Bounding an observable with 2-RDM conditions: 4 electrons in 6 orbitals of BeSi²⁺ at 3.85 Å

BeSi²⁺, with its nuclei 3.85 Å apart along z. We keep 4 electrons in 6 atom-centred combinations of RHF/cc-pVDZ orbitals, and freeze the other 12. They are 1 = s(Si), 2 = s(Be), 3 = p(Si→Be), 4 = px(Si), 5 = py(Si), 6 = px(Be).

H = Σ h_pq E_pq + ½ Σ (pq|rs)(E_pq E_rs − δ_qr E_ps), where E_pq = a_p†a_q + b_p†b_q, and a and b annihilate up and down electrons. Our bounds are for this finite model, defined by these rounded integrals, with h_pq = h_qp, (pq|rs) = (qp|rs) = (rs|pq) and all others zero. All energies are in millihartree.
h11 = −1899, h22 = −1254, h33 = −1561, h44 = −1532, h55 = −1532, h66 = −1044, h12 = −10, h13 = −62, h23 = −21, h46 = −5
(11|11) = 441, (11|22) = 151, (11|33) = 387, (11|44) = 385, (11|55) = 385, (11|66) = 131, (22|22) = 379, (22|33) = 166, (22|44) = 147, (22|55) = 147, (22|66) = 347, (33|33) = 381, (33|44) = 335, (33|55) = 335, (33|66) = 142, (44|44) = 375, (44|55) = 333, (44|66) = 130, (55|55) = 375, (55|66) = 129, (66|66) = 366
(12|12) = 1, (13|13) = 82, (14|14) = 82, (15|15) = 82, (23|23) = 2, (26|26) = 70, (34|34) = 21, (35|35) = 21, (45|45) = 21
(11|12) = −1, (11|13) = −6, (11|23) = −8, (11|46) = −2, (22|12) = −3, (22|13) = 27, (22|23) = 2, (22|46) = −1, (33|12) = 1, (33|13) = 12, (33|23) = −4, (44|12) = −2, (44|13) = 2, (44|23) = −5, (44|46) = −1, (55|12) = −2, (55|13) = 2, (55|23) = −5, (55|46) = −1, (66|12) = −4, (66|13) = 21, (66|23) = 1, (66|46) = −2
(12|13) = −4, (13|23) = 7, (13|46) = 1, (14|16) = −1, (14|24) = −1, (14|26) = 5, (14|34) = 2, (14|36) = 1, (15|25) = −1, (15|35) = 2, (16|26) = −2, (24|34) = −1, (25|35) = −1, (26|34) = 3, (26|36) = −1

We want two-sided bounds on A = s3, the probability that p(Si→Be) is singly occupied, in the lowest singlet. Which conditions matter for it? The variational 2-RDM (two-electron reduced density matrix) lower bound, or bootstrap, is a semidefinite program. Its unknowns are the one- and two-body moments (expectation values), and it minimizes ⟨H⟩ under conditions that the true state meets. The moments that it finds, the minimizer, need not be those of any state. They can be taken real, and averaged over spin rotations and the changes of orbitals' signs that leave H unchanged. We start with the sum rules ⟨N⟩ = 4, ⟨E_pq N⟩ = 4⟨E_pq⟩ and ⟨S²⟩ = 0, and with ⟨O†O⟩ ≥ 0 for every O that removes two electrons (the P condition), adds two (Q) or moves one (G). To bound A, we minimize ⟨A⟩ or ⟨−A⟩ instead, with the ceiling ⟨H⟩ ≤ −5055.82, which is just above the energy of CI in the configurations 211000, 220000, 202000, 011020, 011200, 112000, 200002, 022000, 020020, 020200, 121000 and 002020. We build several such CI states with the help of the exact eigenvector, and pick one with a small error. At each step we try further conditions, going on to larger ones, up to a limit, if none gains much. We shortlist them by their results, and from that list keep the cheapest that narrows the range at least three quarters as much as the best. Tables also give the gain in the energy bound.

For orbital 1, say, α1 = a1†a1, β1 = b1†b1, α1′ = 1 − α1, n1 = E11, q1 = n1 − 1, S1 is its spin, and z1, s1 and d1 project on zero, single and double occupation. A configuration lists the number of electrons in each orbital. We compare with a trial state, here the lowest singlet eigenvector, at −5056.391. Its main configurations, with their weights rounded down, are 211000 85.6%, 220000 8.4%, 202000 2.1%, 011020 1.3%, 011200 1.3%, 112000 0.39%. Numbers are computed in floating point unless they are called proved. Proved bounds are rounded outwards. Unproved energies and gains can be off by 1 in their last digit, as we round them so that they add up. Working uses the printed numbers, an expectation value given without working uses the unrounded moments, and a 0 may be a small number rounded.

The trial state has ⟨A⟩ = 0.8839. Adding λA to H, made Hermitian, would change its energy by λ⟨A⟩ − ½χλ² to second order, with χ = 1.2 per hartree. So actual states with a small extra energy g can shift ⟨A⟩ by about √(2χg). P, Q and G bound the energy by −5060.177, which is g = 4.357 below the ceiling, and that suggests a range of ±0.1023. Diagonalizing H + λA for all λ shows that actual singlet states within that g shift it by −0.2337 and +0.0796 at most.

Step 1. The range is 0.3893 to 0.9443, a width of 0.5550. We always look at the end that is further from the trial state's value. Here that is the lower end, the minimizer of ⟨A⟩. We show a few of the moments, rounded, in units of 10⁻⁴. We mostly pick ones that differ a lot from the trial state's, or that A or a test below depends on.
moment | meaning | trial state | minimizer
q2 | excess electrons in s(Be) | 654 | 864
q3 | excess electrons in p(Si→Be) | −624 | −5467
s3 | p(Si→Be) singly occupied | 8839 | 3893
z1 | s(Si) empty | 303 | 462
q2n6 | excess electrons in s(Be) times electrons in px(Be) | −39 | −420
q3n6 | excess electrons in p(Si→Be) times electrons in px(Be) | −37 | −298
E31² | a pair from s(Si) to p(Si→Be) | −204 | −1743
Against the trial state, the minimizer changes the terms of H that move no electrons by +6.37. Among the others, it saves most on moving a pair from s(Si) to p(Si→Be) (−12.62).

To find the numbered tests, we scan thousands of simple inequalities at the minimizer, and pick a few that it breaks, favouring short ones with a large estimated gain.

(1) X = α2 + β2 + α3 + α6 + β6 − 1 takes integer values, so X(X − 1) ≥ 0.
⟨½X(X − 1)⟩ = ⟨1 − α2 − β2 − α3 − α6 − β6 + α2β2 + α2α3 + β2α3 + α2α6 + β2α6 + α2β6 + β2β6 + α3α6 + α3β6 + α6β6⟩ = 10000 − 5432 − 5432 − 2266 − 212 − 212 + 1044 + 35 + 2066 + 1 + 1 + 1 + 1 + 34 + 29 + 54 = −288, which is impossible. The trial state gives 17.2.

(2) X = q2 + n6, the electrons in s(Be) and px(Be) less 1, takes integer values, so X² ≥ X.
⟨X⟩ = ⟨q2 + n6⟩ = 864 + 423 = 1287
⟨X²⟩ = ⟨1 + n6 − s2 + 2 d6 + 2 q2n6⟩ = 10000 + 423 − 8776 + 2(54) + 2(−420) = 915
⟨½X(X − 1)⟩ = ½(915) − ½(1287) = −186, which is impossible. The trial state gives 217.

(3) W = 2 S1·S2 + S1·S6 vanishes unless s(Si) has an unpaired electron. If only orbital 2 has one too, W ≥ −3/2, and if only 6 has, W ≥ −¾. If both have, W is ¾ in the quartet and −¾ ± ½√3 in the doublets. So, rounding down, W ≥ −(13/8) s1.
⟨(13/8) s1 + 2 S1·S2 + S1·S6⟩ = (13/8)(91) + 2(−200) + (−16) ≈ −268, which is impossible. The trial state gives 22.1.

Erdahl's T1 condition is ⟨O†O + OO†⟩ ≥ 0 for any sum O of products of three annihilators. The three-body terms cancel. T2 is like T1, but for products of a creator followed by two annihilators. T2′ extends T2 by letting each of its two squares add its own single annihilators, on any of the same orbitals, to O. Braces limit O to some orbitals. Three sets in braces give the orbitals for each of O's three factors. Doublet or quartet limits O to that spin. We can ask that a few orbitals have a positive reduced density matrix, with only the electron numbers and spins that the other orbitals can complete. Its higher moments are new unknowns, shared with any other condition on those orbitals. The Brillouin conditions are ⟨[H, E_pq]⟩ = 0, which holds in any eigenstate.
A condition's cost is its number of Lagrange multipliers: one for an equation or inequality, and r(r + 1)/2 for each spin block with r rows, which makes 2034 for P, Q and G.
To search for good orbitals for a type of condition, we estimate the gains of many choices for the end that we look at, solve with up to three of the most promising, and list the best for that end. Other candidates may just take the orbitals of a numbered test. In all we solve with 12 conditions, and list 10. From a long list like this one we also drop some at random, but never the best of all for that end.
condition | cost | energy gain | least ⟨A⟩ | greatest ⟨A⟩ | width
(3) alone | 1 | 0.349 | 0.4124 | 0.9437 | 0.5313
(1) alone | 1 | 0.084 | 0.4616 | 0.9443 | 0.4827
density matrix of {2,6} | 15 | 0.000 | 0.4073 | 0.9443 | 0.5370
Brillouin conditions | 15 | 0.000 | 0.3914 | 0.9417 | 0.5503
T1 on {2,3}{2,3}{1,3,6} | 58 | 0.838 | 0.5073 | 0.9440 | 0.4367
(1) for every choice of orbitals | 60 | 0.084 | 0.4617 | 0.9443 | 0.4826
density matrix of {1,2,6} | 91 | 0.589 | 0.4600 | 0.9429 | 0.4829
density matrices of {1,2,3}, {1,3,4} and {1,3,5} | 273 | 2.232 | 0.6833 | 0.9279 | 0.2446
quartet T2 on {1,2,3,5} | 300 | 1.507 | 0.5851 | 0.9385 | 0.3534
T2′ on {1,2,3}†{1,3}{2,3} | 423 | 1.424 | 0.5745 | 0.9380 | 0.3635
The Brillouin conditions close 0% of the energy gap, and 1% of the range. We keep the density matrices of {1,2,3}, {1,3,4} and {1,3,5}.

Step 2. We look at the lower end, the minimizer of ⟨A⟩.
moment | meaning | trial state | minimizer
q3 | excess electrons in p(Si→Be) | −624 | −2634
s3 | p(Si→Be) singly occupied | 8839 | 6833
S2·S4 | spin correlation of s(Be) and px(Si) | 0 | −1036
S2·S5 | spin correlation of s(Be) and py(Si) | 0 | −401
E31² | a pair from s(Si) to p(Si→Be) | −204 | −791

(4) The spin of s(Be) can couple to py(Si) only while that holds one electron, and S2·S5 is −¾ in a singlet and ¼ in a triplet. So S2·S5 ≥ −¾ s5.
⟨¾ s5 + S2·S5⟩ = ¾(471) + (−401) ≈ −48, which is impossible. The trial state gives 0.

(5) Let T = S2 + S4 + S5, the spin of s(Be), px(Si) and py(Si), and X = s2 − s4 − s5. If just 2 is singly occupied, X = 1 and a spin is left over, so T² ≥ ¾. Otherwise X ≤ 0. So T² ≥ ¾X.
⟨T² − ¾X⟩ = ⟨(3/2) s4 + (3/2) s5 + 2 S2·S4 + 2 S2·S5 + 2 S4·S5⟩ = (3/2)(1316) + (3/2)(471) + 2(−1036) + 2(−401) + 2(46) = −101.5, which is impossible. The trial state gives 6.7.

We solve with 11 conditions, and list 7.
condition | cost | energy gain | least ⟨A⟩ | greatest ⟨A⟩ | width
(4) alone | 1 | 0.242 | 0.7047 | 0.9277 | 0.2230
Brillouin conditions | 15 | 0.001 | 0.6838 | 0.9252 | 0.2414
(4) for every choice of orbitals | 30 | 0.454 | 0.7262 | 0.9277 | 0.2015
quartet T2 on {4,5}†{1,4,5}{2,4,5} | 78 | 0.780 | 0.7419 | 0.9274 | 0.1855
density matrix of {2,4,5} | 91 | 0.780 | 0.7406 | 0.9273 | 0.1867
doublet T2 on {1,2,6}†{1}{2,4,6} | 171 | 0.004 | 0.6869 | 0.9279 | 0.2410
quartet T1 | 210 | 0.000 | 0.6833 | 0.9279 | 0.2446
We keep quartet T2 on {4,5}†{1,4,5}{2,4,5}.

Step 3. We look at the lower end, the minimizer of ⟨A⟩.
moment | meaning | trial state | minimizer
q2 | excess electrons in s(Be) | 654 | 746
q3 | excess electrons in p(Si→Be) | −624 | −2046
s3 | p(Si→Be) singly occupied | 8839 | 7419
S2·S4 | spin correlation of s(Be) and px(Si) | 0 | −820
E31² | a pair from s(Si) to p(Si→Be) | −204 | −623

(6) X = β2 + β4 + β6 − α4 takes integer values, so X(X − 1) ≥ 0.
⟨½X(X − 1)⟩ = ⟨α4 − β2α4 + β2β4 + β2β6 − α4β4 − α4β6 + β4β6⟩ = −6, which is impossible. The trial state gives 0.9.

(7) This tests the amplitude for moving an electron from s(Be) to p(Si→Be) with the T1 operators u = a2b2a6, v = a2b3a6 and w = b2a3a6, writing (u,v) for ⟨u†v + vu†⟩.
(u,u) = ⟨α2β2α6 + α2′β2′α6′⟩ = ⟨1 − α2 − β2 − α6 + α2β2 + α2α6 + β2α6⟩ = 10000 − 5373 − 5373 − 63 + 1012 + 0 + 0 = 203
(v,v) = ⟨α2β3α6 + α2′β3′α6′⟩ = ⟨1 − α2 − β3 − α6 + α2β3 + α2α6 + β3α6⟩ = 10000 − 5373 − 3977 − 63 + 3731 + 0 + 16 = 4334
(w,w) = ⟨β2α3α6 + β2′α3′α6′⟩ = ⟨1 − β2 − α3 − α6 + β2α3 + β2α6 + α3α6⟩ = 10000 − 5373 − 3977 − 63 + 3731 + 0 + 0 = 4318
(u,v) = ⟨−b3†b2 + b3†b2α2 + b3†b2α6⟩ = −2819 + 1867 + (−1) = −953
(u,w) = ⟨a3†a2 − a3†a2β2 − a3†a2α6⟩ = 2819 − 1867 − 0 = 952
(v,w) = ⟨−a2†b3†b2a3⟩ = −3675
For O = 9u + v − w, (O,O) = 81(203) + 4334 + 4318 + 18(−953) − 18(952) − 2(−3675) = −1845, which is impossible. The trial state gives 217.

We solve with 21 conditions, and list 10.
condition | cost | energy gain | least ⟨A⟩ | greatest ⟨A⟩ | width
(7) alone | 1 | 0.005 | 0.7455 | 0.9274 | 0.1819
Brillouin conditions | 15 | 0.002 | 0.7423 | 0.9248 | 0.1825
T2 on {1,2} | 39 | 0.000 | 0.7419 | 0.9274 | 0.1855
(6) for every choice of orbitals | 60 | 0.068 | 0.7437 | 0.9274 | 0.1837
(7) for every choice of orbitals | 120 | 0.004 | 0.7455 | 0.9274 | 0.1819
density matrices of {2,3,4} and {2,4,6} | 182 | 0.048 | 0.7514 | 0.9273 | 0.1759
quartet T2 on {1,2,3,6} | 300 | 0.001 | 0.7581 | 0.9274 | 0.1693
density matrix of {1,3,4,5} | 507 | 0.620 | 0.7932 | 0.9196 | 0.1264
quartet T2 on {1,3,6}†{1,3,4,5,6}{2,3,4,5,6} | 1035 | 0.026 | 0.7631 | 0.9272 | 0.1641
quartet T2 on {1,2,3,4,6} | 1275 | 0.154 | 0.7873 | 0.9265 | 0.1392
We keep the density matrix of {1,3,4,5}.

For comparison, we add whole conditions to P, Q and G in place of ours.
condition | cost | energy gap | width | width with the Brillouin conditions too
all of T1 | 2695 | 2.226 | 0.3539 | 0.3499
all of T2′ | 30201 | 0.028 | 0.0907 | 0.0876

For the conditions that we kept, the Lagrange multipliers write A and −A as constants plus terms with nonnegative expectation values (sum-of-squares certificates, too long to print). Rounding them and the trial state, checking in exact arithmetic and rounding the result outwards proves 0.7932 ≤ ⟨A⟩ ≤ 0.9196.